Casimir bounds for Cu₅ as an edge-capped square

All 5 sites are Cu²⁺ (s = 1/2). H = Σ J Sᵢ·Sⱼ over 6 bonds (model values, cm⁻¹):
J = 60 on 1–5, 2–5
J = 30 on 1–2, 1–4, 2–3, 3–4
Bound E₀, the lowest of its 32 energies, by splitting H into solvable pieces.

Bounds are rounded outwards (lower ones down, upper ones up). Gaps, the slack and its shares come from the printed numbers.

If H is a sum of pieces, E₀ is at least the sum of their lowest eigenvalues. S(A) sums the spins on the sites A, so S(A)² = Σ s(s+1) + 2Σ Sᵢ·Sⱼ. Two such spins of sizes a and b, coupled to c (written a ⊗ b → c), have S(A)·S(B) = [c(c+1) − a(a+1) − b(b+1)]/2. Images are under (1 2)(3 4).

Minimizing each bond, E₀ ≥ −4×30×(1/2)×(1/2 + 1) − 2×60×(1/2)×(1/2 + 1) = −180. That would need S₁·S(2,4,5) = −3×0.75 = −2.25, below its minimum −1.25.

A star is a site with some of its neighbours. A linear program shares the couplings among stars:
  15 S₁·S(2,4,5) ≥ −15×(1/2)×(3/2 + 1) = −18.75; likewise S₂·S(1,3,5)
  15 S₃·S(2,4) ≥ −15×(1/2)×(1 + 1) = −15; likewise S₄·S(1,3)
  45 S₅·S(1,2) ≥ −45×(1/2)×(1 + 1) = −45
Pairs in several pieces get their full J: 2×15 = 30 on 1–2, 1–4, 3–4; 45 + 15 = 60 on 1–5 (and pairs equivalent by symmetry). So E₀ ≥ −2×18.75 − 2×15 − 45 = −112.5. No weights do better: ⟨Sᵢ·Sⱼ⟩ = −0.5 on 1–2, 1–5, 2–5; −0.25 on 1–4, 2–3; −0.75 on 3–4 obeys all such inequalities at this energy. But it makes S(1,2,5)² = 2.25 + 2×(−3×0.5) = −0.75, below its minimum 0.75.

Adding triangles:
  15 S₁·S(4,5) ≥ −15×(1/2)×(1 + 1) = −15; likewise S₂·S(3,5)
  15 S(1,2,5)² ≥ 15×(1/2)×(3/2) = 11.25
  15 S₃·S(2,4) ≥ −15×(1/2)×(1 + 1) = −15; likewise S₄·S(1,3)
  15 S₅·S(1,2) ≥ −15×(1/2)×(1 + 1) = −15
Pairs in several pieces get their full J: 2×15 = 30 on 1–4, 3–4; 30 + 2×15 = 60 on 1–5 (and pairs equivalent by symmetry). Subtract the squares' s(s+1) terms, 45×0.75 = 33.75. So E₀ ≥ −2×15 + 11.25 − 2×15 − 15 − 33.75 = −97.5. Bicliques such as S(1,3)·S(2,4) gain nothing.

S(A)², S(B)² and S(A)·S(B) commute, so mixed pieces are solvable too, bonded or not:
  24 S(3,4)·S(1,2,5) + 12 S(3,4)² + 27 S(1,2,5)² is least at 1 ⊗ 1/2 → 1/2: 24×(−1) + 12×2 + 27×0.75 = 20.25
  −12 S₁·S(2,3) + 3 S(2,3)² is least at 1/2 ⊗ 1 → 3/2: −12×0.5 + 3×2 = 0 [2 images]
  −12 S₃·S(1,5) + 3 S(1,5)² is least at 1/2 ⊗ 1 → 3/2: −12×0.5 + 3×2 = 0 [2 images]
  −12 S₅·S(3,4) + 3 S(3,4)² is least at 1/2 ⊗ 1 → 3/2: −12×0.5 + 3×2 = 0
Pairs in several pieces get their full J: 54 − 2×12 = 30 on 1–2; 24 − 2×12 = 0 on 1–3, 3–5; 24 + 6 = 30 on 1–4, 3–4; 54 + 6 = 60 on 1–5 (and pairs equivalent by symmetry). Subtract the squares' s(s+1) terms, 135×0.75 = 101.25. So E₀ ≥ 20.25 − 101.25 = −81.

Any state's mean energy bounds E₀ from above. A collinear state with 2, 4 down frustrates 1–5 and gives −15 − 4×7.5 + 15 = −30. In a coupled state Sᵢ acts as gᵢS(A) (projection theorem), with g = 1 at first. Joining A to B adds the energy K times the product S(A)·S(B), where K = Σ J gᵢgⱼ over the bonds between them:
  Align S(2,4) to 1: g = 1/2.
  S₁ with S₅, 1/2 ⊗ 1/2 → 0: product (0 − 0.75 − 0.75)/2 = −0.75, K = 60, energy −45.
  S(2,4) with S₃, 1 ⊗ 1/2 → 1/2: product (0.75 − 2 − 0.75)/2 = −1, K = 2×30×(1/2) = 30, energy −30.
So E₀ ≤ −45 − 30 = −75, with S = 1/2 carried by S(2,3,4).

method | certified E₀ | relative gap to −78.541
6 bonds | ≥ −180.000 | 129%
+ 11 stars | ≥ −112.500 | 43%
+ 1 triangle | ≥ −97.500 | 24%
+ 1 biclique | ≥ −97.500 | 24%
6 pieces as above | ≥ −81.000 | 3.1%
SDP, ⟨O†O⟩ ≥ 0 for O linear in the spins (6 moments, <0.1 s) | ≥ −122.178 | 56%
SDP, O quadratic (15 moments, <0.1 s) | ≥ −80.134 | 2.0%
collinear | ≤ −30.000 | 62%
coupled | ≤ −75.000 | 4.5%
diagonalization (blocks ≤ 5, <0.1 s) | −78.542 to −78.541 | 0

Uncertified ⟨Sᵢ·Sⱼ⟩, averaged over images, in the ground state (coupled state in brackets): 0.197 (0.000) on 1–2, −0.112 (−0.250) on 1–4, −0.474 (−0.375) on 1–5, −0.697 (−0.500) on 3–4. The last split's slack, −78.541 + 81 = 2.459, divides among its pieces by how far their means in that state (from unrounded correlations) exceed their minima:
piece | mean | minimum | share with images
−12 S₃·S(1,5) + 3 S(1,5)² | 0.633 | 0 | 51%
−12 S₅·S(3,4) + 3 S(3,4)² | 0.95 | 0 | 39%
−12 S₁·S(2,3) + 3 S(2,3)² | 0.12 | 0 | 10%
24 S(3,4)·S(1,2,5) + 12 S(3,4)² + 27 S(1,2,5)² | 20.25 | 20.25 | 0%

Diagonalization finds S = 1/2 for the ground state. It puts other total spins, led by 3/2, above −36.743, so at least 41.798 cm⁻¹ higher.